Zero-point energy of ⁶⁹Ga¹⁶O from local energies

The ²Σ⁺ state of ⁶⁹Ga¹⁶O, not rotating and with electron spin ignored, is modelled in cm⁻¹ on the whole line by

H = −5.194 d²/dx² + V, V = 24630y² − 1200y³ + 1800y⁴, y = 1 − e⁻ˣ < 1.

Here x = 2(r − 1.721) for a bond length r in Å, and the reduced mass 12.982 u gives the kinetic coefficient K = 5.194. V was fitted to B3LYP/def2-TZVPP energies from 1.52 to 2.10 Å (rms error 9 cm⁻¹ about its unrounded minimum) and made to keep a single well outside that range; the rounded numbers define H.

Enclose the lowest eigenvalue E₀, and test the spectroscopic formulas for ⁶⁹Ga¹⁶O against it. All claims are about this model, not about experiment.

Bounds, including any figure marked "at least", are rounded outwards (lower ones down, upper ones up). Slacks and percentages come from the printed numbers.

Expanding, V = 24630(x² − 1.049x³ + 0.7295x⁴ + …). Perturbation theory then gives levels Y₀₀ + ωₑ(v + ½) − ωₑxₑ(v + ½)², with ωₑ = 2√(5.194·24630) = 715.34109, ωₑxₑ = 5.02732 and Dunham's constant Y₀₀ = 0.17128.

A Morse curve D(y − η)² has levels (2v + 1)√(KD)(1 − η) − K(v + ½)². With D = 24430 and η = 0, V minus that curve is about 200y² − 1200y³ + 1800y⁴, which is at least −0.01 (lowest at y = 0.000). So

E₀ ≥ √(5.194·24430) − 5.194/4 − 0.01 ≥ 354.9.

For A = d/dx + W(y), H = K A†A + U with U = V − KW² + K(1 − y)dW/dy, so E₀ ≥ min U. A linear W repeats the Morse comparison. A term wy² in W would cancel the −1200y³ at w ≈ −1.68, and keeps U bounded below for |w| < √(1800/5.194) = 18.6. Take

W = −0.5243 + 68.91y − 1.67y²,
U ≈ 356.491 + 0.04688y − 25.91y² − 4.552y³ + 1786y⁴.

U has minima 356.396 at y = −0.085 and 356.398 at y = 0.086, so E₀ ≥ 356.39. That removes 89% of the Morse bound's slack. It is still 0.19 under the best upper bound below, 356.582841. In an uncertified grid solution the discarded K⟨A†A⟩ accounts for 0.00027 cm⁻¹, and the rest is the mean of U above the bound.

From above, take φ = exp(−68.46x − 69e⁻ˣ). Integrating by parts, 138⟨yⁿ⁺¹⟩ = (1.08 − n)⟨yⁿ⟩ + n⟨yⁿ⁻¹⟩, so ⟨y⟩ = 0.007826, ⟨y²⟩ = 0.0072509137, ⟨y³⟩ = 6.508×10⁻⁵ and ⟨y⁴⟩ = 0.00015672. The kinetic energy is 5.194·68.46/2, and

E₀ ≤ ⟨H⟩ ≈ 177.79062 + 178.59000 − 0.07810 + 0.28210, at most 356.5847.

The local energy Hφ/φ ≈ 356.87 + 28.67y − 98.63y² − 1200y³ + 1800y⁴ has variance σ² = 4.0955. Also V ≥ 24480(y − 0.0004)² − 1, which puts E₁ above 1056. Temple's inequality, E₀ ≥ ⟨H⟩ − σ²/(E₁ − ⟨H⟩), then lowers ⟨H⟩ by 4.0955/(1056 − 356.5847) ≈ 0.00586, to E₀ ≥ 356.5787.

Now multiply φ by a polynomial F(y). Any positive ψ gives Barta's bound E₀ ≥ min Hψ/ψ, which is the factorization with W = −ψ′/ψ; a linear program chooses F for it. Temple's bound uses the F of lowest energy (Ritz's). Each slack is the distance below 356.582841, relative to the anharmonic shift |E₀ − ωₑ/2| = 1.09.

degree ≤ | Barta | slack | Temple | slack | Ritz (upper) | time
0 | 307.6 | 4490% | 356.5787 | 0.38% | 356.5847 | 200 ms
2 | 353.6 | 274% | 356.5788 | 0.37% | 356.5846 | 400 ms
4 | 356.45 | 12% | 356.582839 | 0.00018% | 356.582841 | 500 ms
6 | 356.58205 | 0.073% | 356.582840 | 9.2×10⁻⁵% | 356.582841 | 800 ms
8 | 356.582776 | 0.0060% | 356.582840 | 9.2×10⁻⁵% | 356.582841 | 1.0 s

Barta's certificate for degree ≤ 4 is F = 1 − 0.01572y + 0.035y² + 0.582y³ + 0.221y⁴. Its local energy dips to 3912 at y = −1.730, 356.459 at y = −0.083 and 356.460 at y = 0.081, while φ has an rms width of 0.085 in y. Sturm's theorem shows that neither F nor (H − 356.45)(Fφ)/φ has a root with y ≤ 1.

Barta's bound passes Temple's for φ alone at degree 6. For ⁶⁹Ga¹⁶O the best enclosure is 356.582840 ≤ E₀ ≤ 356.582841 cm⁻¹. Hence ωₑ/2 = 357.67 is too high by at least 1.0, ωₑ/2 − ωₑxₑ/4 = 356.414 is too low by at least 0.16 and ωₑ/2 − ωₑxₑ/4 + Y₀₀ = 356.58500 is too high by at least 0.0021.

Gaps and ratios use the printed bounds unless stated. Intermediate decimals and uncertified values are each rounded from full precision. The final lower bound is the table's at degree 6, and the worked certificates are lower rungs.